Si–D stretches of chlorofluorosilane, deuterated, with 2 quanta

In chlorofluorosilane (SMILES F[SiH2]Cl), take 2 Si–D bonds that share their Si atom (with D in place of H), and no other motion. With Δrᵢ a bond's extension and Morse parameters a = 1.47 Å⁻¹, let xᵢ = aᵢΔrᵢ ∈ ℝ, pᵢ = −i∂/∂xᵢ and yᵢ = 1 − exp(−xᵢ). Masses, angles and B3LYP/def2-SVP force constants, rounded, give in cm⁻¹

H = 19.4(p₁² + p₂²) − 1.03p₁p₂ + 35000(y₁² + y₂²) + 610y₁y₂.

With eigenvalues E₀ ≤ E₁ ≤ … counted by multiplicity, enclose the cluster E₃ to E₅, in which the bonds share 2 quanta. All claims are about this model, not about experiment.

Bounds, including derived ones and the highest Ritz value, are rounded outwards (lower ones down, upper ones up), and the fraction paid for each cross term is rounded up. Percentages come from the printed numbers.

Uncoupled, the Morse levels are 1648.029(v + ½) − 19.4(v + ½)². In products of those states the cluster's diagonal energies are 4818.4 for |20⟩, |02⟩; 4857.5 for |11⟩. Moving one quantum gives elements such as ⟨20|H|11⟩ = −19.7; for harmonic bonds 1 and 2 with a single quantum it would be −0.515·42.47 + 305/42.47 = −14.7, where 42.47 is √(35000/19.4). The eigenvalues of this block are the usual local-mode estimate, and are not bounds.

To count levels, pay for each cross term out of its two squares (2|ab| ≤ a² + b²). That leaves 0.973 of the pᵢ² terms and 0.991 of the yᵢ² terms, so H is at least a sum of Morse oscillators with levels 1618.297(v + ½) − 18.8762(v + ½)². It gives E₃ ≥ 4732.1, which is 70.8 too low. But it has just 6 states with at most 2 quanta, and the lowest of the others, |03⟩, proves E₆ ≥ 6237.2.

That is 1365 above the highest Ritz value in those 6 products, 4872.13, so Temple's inequality, with that Ritz vector's variance, gives E₅ ≥ 4869.95. For the other levels it would divide by spacings inside the cluster. Lehmann's method needs only the outer gap: if (H − λ)(H − 6237.2) is negative on a j-dimensional space, then E_(6−j) > λ. The table gives the distance between Lehmann's and Ritz's bounds before rounding (but with their floating-point margins), for three levels and for the widest in the cluster, which is also given relative to the cluster's spread of 68.3.

quanta in the basis | functions | E₀ | E₃ | E₅ | widest | widest/spread | time
≤ 2 | 6 | 0.0085 | 1.8 | 2.2 | 2.2 | 3.2% | 20 ms
≤ 4 | 15 | 1.6×10⁻⁵ | 0.19 | 0.089 | 0.19 | 0.28% | 30 ms
≤ 6 | 28 | 1.2×10⁻⁷ | 0.00045 | 0.00055 | 0.00055 | 0.00081% | 20 ms
≤ 8 | 45 | 2.2×10⁻⁸ | 4.4×10⁻⁶ | 5.3×10⁻⁶ | 5.5×10⁻⁶ | 8.1×10⁻⁶% | 30 ms

The best enclosures are 1638.16076 ≤ E₀ ≤ 1638.16077 and the following. The last column is the Ritz state's weight on products with all quanta in one bond, uncertified.

level | enclosure | block's eigenvalue | which is | weight
E₃ | [4802.93411, 4802.93412] | 4803.693 | too high | 0.79
E₄ | [4817.99343, 4817.99344] | 4818.743 | too high | 1.00
E₅ | [4871.19416, 4871.19418] | 4871.932 | too high | 0.21

The same calculation encloses the lower clusters. The lowest 2 levels of a cluster span [28.364, 28.365] with 1 quantum and [15.059, 15.060] with 2. So for these Si–D bonds the span provably shrinks from 1 to 2 quanta.

Gaps and ratios use the printed bounds unless stated. Intermediate decimals and uncertified values are each rounded from full precision.